Stability against breakup of charges (−1, −2, +1, +2, −1) of masses (10, 5, 2, 1, 1) in a plane

Five point charges move in a continuous plane, with H = Σ pᵢ²/2mᵢ + Σᵢ<ⱼ qᵢqⱼ/rᵢⱼ and ħ = 1. Particles 1 to 5 have charges −1, −2, +1, +2, −1 and masses 10, 5, 2, 1, 1. E is the bottom of the spectrum, at zero total momentum. Labels such as 13 name groups of particles. Is there a bound state, and by how much?

All bounds are rounded outwards (lower ones down, upper ones up). Percentages come from the printed numbers and, except the first trial function's, are rounded down.

By the HVZ theorem the continuum starts at the lowest breakup into two fragments. A trial energy proves binding only against lower bounds on those. A fragment with no attraction counts as 0, and a pair with attraction −g/r and ν = 1/mᵢ + 1/mⱼ has −2g²/ν. Triples are bounded below by a verified local energy (Barta) or by their pairs, and quadruples by a splitting into triples. Upper bounds come from Gaussians or from their own breakups. Rounded outwards:
13: g = 1, ν = 0.6, energy [−3.334, −3.333]
14: g = 2, ν = 1.1, energy [−7.273, −7.272]
23: g = 2, ν = 0.7, energy [−11.429, −11.428]
24: g = 4, ν = 1.2, energy [−26.667, −26.666]
35: g = 1, ν = 1.5, energy [−1.334, −1.333]
45: g = 2, ν = 2, energy −4
123: [−11.450, −11.428], not shown to be below its pair 23
124: [−27.221, −26.858], at least 0.71% below its pair 24
134: [−7.285, −7.272], not shown to be below its pair 14
135: [−3.347, −3.333], not shown to be below its pair 13
145: [−9.099, −9.062], at least 24% below its pair 14
234: [−27.072, −26.938], at least 1.0% below its pair 24
235: [−11.452, −11.428], not shown to be below its pair 23
245: [−26.748, −26.666], not shown to be below its pair 24
345: [−4.007, −4.000], not shown to be below its pair 45
1234: [−35.007, −31.306]
1235: [−11.449, −11.428]
1245: [−27.277, −26.858]
1345: [−10.609, −9.281]
2345: [−29.706, −28.472]

The breakups are:
fragments | their charges | energy
1234 + 5 | 0, −1 | [−35.007, −31.306]
245 + 13 | −1, 0 | [−30.082, −29.999]
135 + 24 | −1, 0 | [−30.014, −29.999]
2345 + 1 | 0, −1 | [−29.706, −28.472]
124 + 35 | −1, 0 | [−28.555, −28.191]
234 + 15 | +1, −2 | [−27.072, −26.938]
1245 + 3 | −2, +1 | [−27.277, −26.858]
145 + 23 | 0, −1 | [−20.528, −20.490]
235 + 14 | −2, +1 | [−18.725, −18.700]
123 + 45 | −2, +1 | [−15.450, −15.428]
1235 + 4 | −3, +2 | [−11.449, −11.428]
1345 + 2 | +1, −2 | [−10.609, −9.281]
134 + 25 | +2, −3 | [−7.285, −7.272]
345 + 12 | +2, −3 | [−4.007, −4.000]
125 + 34 | −4, +3 | 0
The lowest is 1234 + 5.

A first trial function is exp(−Σ aᵢⱼrᵢⱼ²), with a₁₃ = 4.3, a₁₄ = 0.035, a₂₃ = 0.086, a₂₄ = 17, a₃₅ = 0.0047, a₄₅ = 0.011 and the rest zero. Its kinetic energy is Σaν ≈ (4.3 × 0.6 + 0.035 × 1.1 + 0.086 × 0.7 + 17 × 1.2 + 0.0047 × 1.5 + 0.011 × 2) ≈ 23.1. Each ⟨1/r⟩ is √(2π/Ω), where Ω is the pair's resistance in a network of conductances aᵢⱼ: Ω₁₂ = 8.171, Ω₁₃ = 0.2312, Ω₁₄ = 8.193, Ω₁₅ = 67.81, Ω₂₃ = 8.069, Ω₂₄ = 0.05873, Ω₂₅ = 64.45, Ω₃₄ = 8.092, Ω₃₅ = 67.67, Ω₄₅ = 64.42. The potential energy is 2 × 0.8769 − 5.213 − 2 × 0.8757 + 0.3044 − 2 × 0.8824 − 4 × 10.34 + 2 × 0.3122 + 2 × 0.8812 − 0.3047 − 2 × 0.3123 ≈ −46.6. The total, about −23.5, is 33% short of −35.007.

Sums of such Gaussians, with every aᵢⱼ locally optimized as a random search adds terms, under a growing cap on their widths, give in ball arithmetic the upper bounds U. Margins are relative, and rounded down.
Gaussians | U | margin below −35.007 | below −31.306 (no proof) | seconds
1 | −23.5 | −32.9% | −25.0% | 0.08
4 | −29.3 | −16.4% | −6.41% | 0.4
12 | −29.9 | −14.6% | −4.50% | 1.1
35 | −31.207 | −10.9% | −0.317% | 2.3
100 | −31.308 | −10.6% | 0.00638% | 5.5
300 | −31.317 | −10.6% | 0.0351% | 22

The best U is 0.011 below the fragments' own upper bound, but two upper bounds prove nothing. Binding stays unproved until 1234 + 5 can be shown to lie above −31.317. A separate splitting of H into triples gives E ≥ −37.65, so the binding energy is at most 6.35.

In the last trial state (⟨1/r⟩ is rounded so as to raise the energy, and ⟨r⟩ is uncertified):
pairs | qᵢqⱼ | ⟨1/r⟩ | ⟨r⟩ | ⟨r⟩ of the pair alone
12 | +2 | 4.3823 | 0.328 | –
13 | −1 | 6.3576 | 0.294 | 0.300
14 | −2 | 5.5656 | 0.331 | 0.275
15 | +1 | 0.027440 | 57.3 | –
23 | −2 | 6.7301 | 0.323 | 0.175
24 | −4 | 12.353 | 0.166 | 0.150
25 | +2 | 0.027445 | 57.3 | –
34 | +2 | 4.4810 | 0.371 | –
35 | −1 | 0.027476 | 57.3 | 0.750
45 | −2 | 0.027475 | 57.3 | 0.500